A quantum dot of 20 unit cubes in three layers

Layer 1:
· · · ·
A B C D
E F G ·

Layer 2:
H · · ·
I J K L
M N O ·

Layer 3:
· · · ·
P Q R ·
· S T ·

Layers are stacked along z, with x to the right and y up the page. Bound the lowest eigenvalue λ of the continuum −∇² in the union of A to T, with ψ = 0 on its surface. How much does λ rise when one cube is removed?

Bounds, including those on each rise, are rounded outwards (lower ones down, upper ones up). Gaps and rises come from the printed bounds.

Enlarging the dot lowers λ, so the enclosing 4×3×3 box gives λ ≥ π²(1/16 + 1/9 + 1/9) ≥ 2.810. The ball of the same volume 20, with a radius just under 1.6839, lies lower too (Faber–Krahn), so λ ≥ π²/1.6839² ≥ 3.480. Along a wall-to-wall chord of length ℓ, the kinetic energy is at least π²/ℓ² per unit probability. Summed over the axis-parallel chords through a point, 1/ℓ² is 1/16 + 1/9 + 1/9 = 41/144 in I; 1/16 + 1/9 + 1/4 = 61/144 in A, B, C, J and K; 1/9 + 1/9 + 1/4 = 17/36 in F, G, M, N, O, Q and R; 1/9 + 1/4 + 1/4 = 11/18 in E, S and T; 1/9 + 1/9 + 1 = 11/9 in P; 1/16 + 1/4 + 1 = 21/16 in D and L; and no less in H. So λ ≥ 41π²/144 ≥ 2.810.

A plane section, which costs at least its own lowest level (certified separately), can replace two of the chords. Each cube then pays for its section and for the chord normal to it.

normal | sections and their lower bounds | a cheapest cube | λ ≥
x | BFJNQS, CGKORT 3.56; AEHIMP 4.31; DL 12.33 | B: 3.56 + π²/16 | 4.17
y | ABCDIJKLPQR 1.94; EFGMNOST 2.72; H 19.73 | I: 1.94 + π²/9 | 3.03
z | HIJKLMNO 3.41; ABCDEFG 3.49; PQRST 4.69 | I: 3.41 + π²/9 | 4.50

The inscribed 3×2×2 box ABCEFGIJKMNO gives λ ≤ 11π²/18 ≤ 6.032. A better trial state mixes the normalized ground states of three boxes, each extended by zero: u₁ on ABCEFGIJKMNO (3×2×2, level 6.032), u₂ on BCFGJKNOQRST (2×2×3, level 6.032) and u₃ on ABCIJKPQR (3×1×3, level 12.07). Where they overlap, (∫uᵢuⱼ, ∫∇uᵢ·∇uⱼ) is (0.656, 3.06) for u₁u₂; (0.486, 2.27) for u₁u₃ and u₂u₃. These are rounded to the safe side, and ψ = 10u₁ + 10u₂ + u₃ has ∫ψ² ≥ 351.64 and ∫|∇ψ|² ≤ 1921.27, so λ ≤ 5.464.

Hersch's method gives each shared face its own number p, and adds p∫ψ² over that face to the energy on one side and −p∫ψ² on the other, which changes nothing in total. Each cube then separates into intervals with these Robin coefficients at their ends (∞ at walls), and λ is at least the lowest cube's level. The table gives each interval's two coefficients and its ground state, with rounded constants and coordinates measured within the cube, and adds up the exact levels, each rounded down.

cube | x ends: ground state | y | z | level ≥
A | (∞, −0.6): sin(1.05x) | (0.04, ∞): sin(1.60(1−y)) | (∞, −0.58): sin(1.08z) | 1.10 + 2.54 + 1.15 = 4.79
B | (0.6, 0.43): cos(0.971x − 0.55) | (0.02, ∞): sin(1.58(1−y)) | (∞, −0.5): sin(1.17z) | 0.94 + 2.50 + 1.35 = 4.79
C | (−0.43, 2.43): sin(0.751(1−x) + 0.30) | (0.25, ∞): sin(1.72(1−y)) | (∞, −0.52): sin(1.14z) | 0.56 + 2.94 + 1.30 = 4.80
D | (−2.43, ∞): sinh(2.39(1−x)) | (∞, ∞): sin(πy) | (∞, −0.77): sin(0.812z) | −5.71 + 9.86 + 0.65 = 4.80
E | (∞, −0.61): sin(1.04x) | (∞, −0.04): sin(1.54y) | (∞, −0.5): sin(1.17z) | 1.08 + 2.38 + 1.35 = 4.81
F | (0.61, 0.4): cos(0.960x − 0.57) | (∞, −0.02): sin(1.56y) | (∞, −0.46): sin(1.21z) | 0.92 + 2.42 + 1.45 = 4.79
G | (−0.4, ∞): sin(1.26(1−x)) | (∞, −0.25): sin(1.39y) | (∞, −0.53): sin(1.13z) | 1.59 + 1.94 + 1.28 = 4.81
H | (∞, ∞): sin(πx) | (−3.86, ∞): sinh(3.86(1−y)) | (∞, ∞): sin(πz) | 9.86 − 14.88 + 9.86 = 4.84
I | (∞, −0.67): sin(0.963x) | (0.32, 3.86): sin(1.43(1−y) + 0.36) | (0.58, 1.88): cos(1.35z − 0.41) | 0.92 + 2.05 + 1.82 = 4.79
J | (0.67, 0.39): cos(0.979x − 0.60) | (0.09, ∞): sin(1.63(1−y)) | (0.5, 0.88): cos(1.10z − 0.43) | 0.95 + 2.64 + 1.21 = 4.80
K | (−0.39, 2.99): sin(0.866(1−x) + 0.28) | (0.21, ∞): sin(1.69(1−y)) | (0.52, 0.83): cos(1.09z − 0.44) | 0.74 + 2.87 + 1.19 = 4.80
L | (−2.99, ∞): sinh(2.97(1−x)) | (∞, ∞): sin(πy) | (0.77, ∞): sin(1.95(1−z)) | −8.85 + 9.86 + 3.79 = 4.80
M | (∞, −1.11): sinh(0.581x) | (∞, −0.32): sin(1.34y) | (0.5, ∞): sin(1.84(1−z)) | −0.34 + 1.78 + 3.37 = 4.81
N | (1.11, 0.36): cos(1.10x − 0.79) | (∞, −0.09): sin(1.51y) | (0.46, 1.09): cos(1.14z − 0.38) | 1.21 + 2.28 + 1.30 = 4.79
O | (−0.36, ∞): sin(1.30(1−x)) | (∞, −0.21): sin(1.42y) | (0.53, 0.67): cos(1.04z − 0.47) | 1.69 + 2.02 + 1.08 = 4.79
P | (∞, −1.56): sinh(1.37x) | (∞, ∞): sin(πy) | (−1.88, ∞): sinh(1.78(1−z)) | −1.89 + 9.86 − 3.16 = 4.81
Q | (1.56, 0.29): cos(1.17x − 0.93) | (0.33, ∞): sin(1.76(1−y)) | (−0.88, ∞): sin(0.593(1−z)) | 1.36 + 3.08 + 0.35 = 4.79
R | (−0.29, ∞): sin(1.36(1−x)) | (0.01, ∞): sin(1.58(1−y)) | (−0.83, ∞): sin(0.702(1−z)) | 1.85 + 2.48 + 0.49 = 4.82
S | (∞, 0.47): sin(1.82x) | (∞, −0.33): sin(1.33y) | (−1.09, ∞): sinh(0.524(1−z)) | 3.32 + 1.76 − 0.28 = 4.80
T | (−0.47, ∞): sin(1.20(1−x)) | (∞, −0.01): sin(1.56y) | (−0.67, ∞): sin(0.963(1−z)) | 1.43 + 2.44 + 0.92 = 4.79

Hence λ ≥ 4.79, set by A, B, F, I, N, O, Q and T, which beats the planes' 4.50. Subdividing tightens this. Each row below uses the optimal p on its grid for the lower bound, and Rayleigh–Ritz with piecewise triquadratic functions for the upper one. Graded parts grow as 1:3:5 from both ends.

parts per side | numbers p | functions | lower | upper | gap/upper | time
1 | 34 | 75 | 4.81 | 5.07 | 5.1% | 8 ms
2 equal | 376 | 903 | 4.87 | 5.01 | 2.8% | 50 ms
4 equal | 3424 | 8655 | 4.931 | 4.994 | 1.3% | 0.7 s
4 graded | 3424 | 8655 | 4.947 | 4.990 | 0.86% | 0.8 s
6 graded | 12024 | 30935 | 4.965 | 4.987 | 0.44% | 12 s

Removing a cube can only raise λ. The same method encloses the new level, here for seven of the cubes, favouring the well-occupied ones, beside the (uncertified) probability that each held before. Rises are measured from [4.965, 4.987].

removed | probability | lower | upper | rise
F | 7.7% | 6.17 | 6.30 | 23% to 27%
G | 3.1% | 5.57 | 5.68 | 11% to 15%
J | 19% | 8.66 | 8.95 | 73% to 81%
K | 9.5% | 6.26 | 6.38 | 25% to 29%
N | 17% | 8.37 | 8.64 | 67% to 75%
O | 8.3% | 6.22 | 6.35 | 24% to 28%
Q | 3.9% | 5.617 | 5.672 | 12% to 15%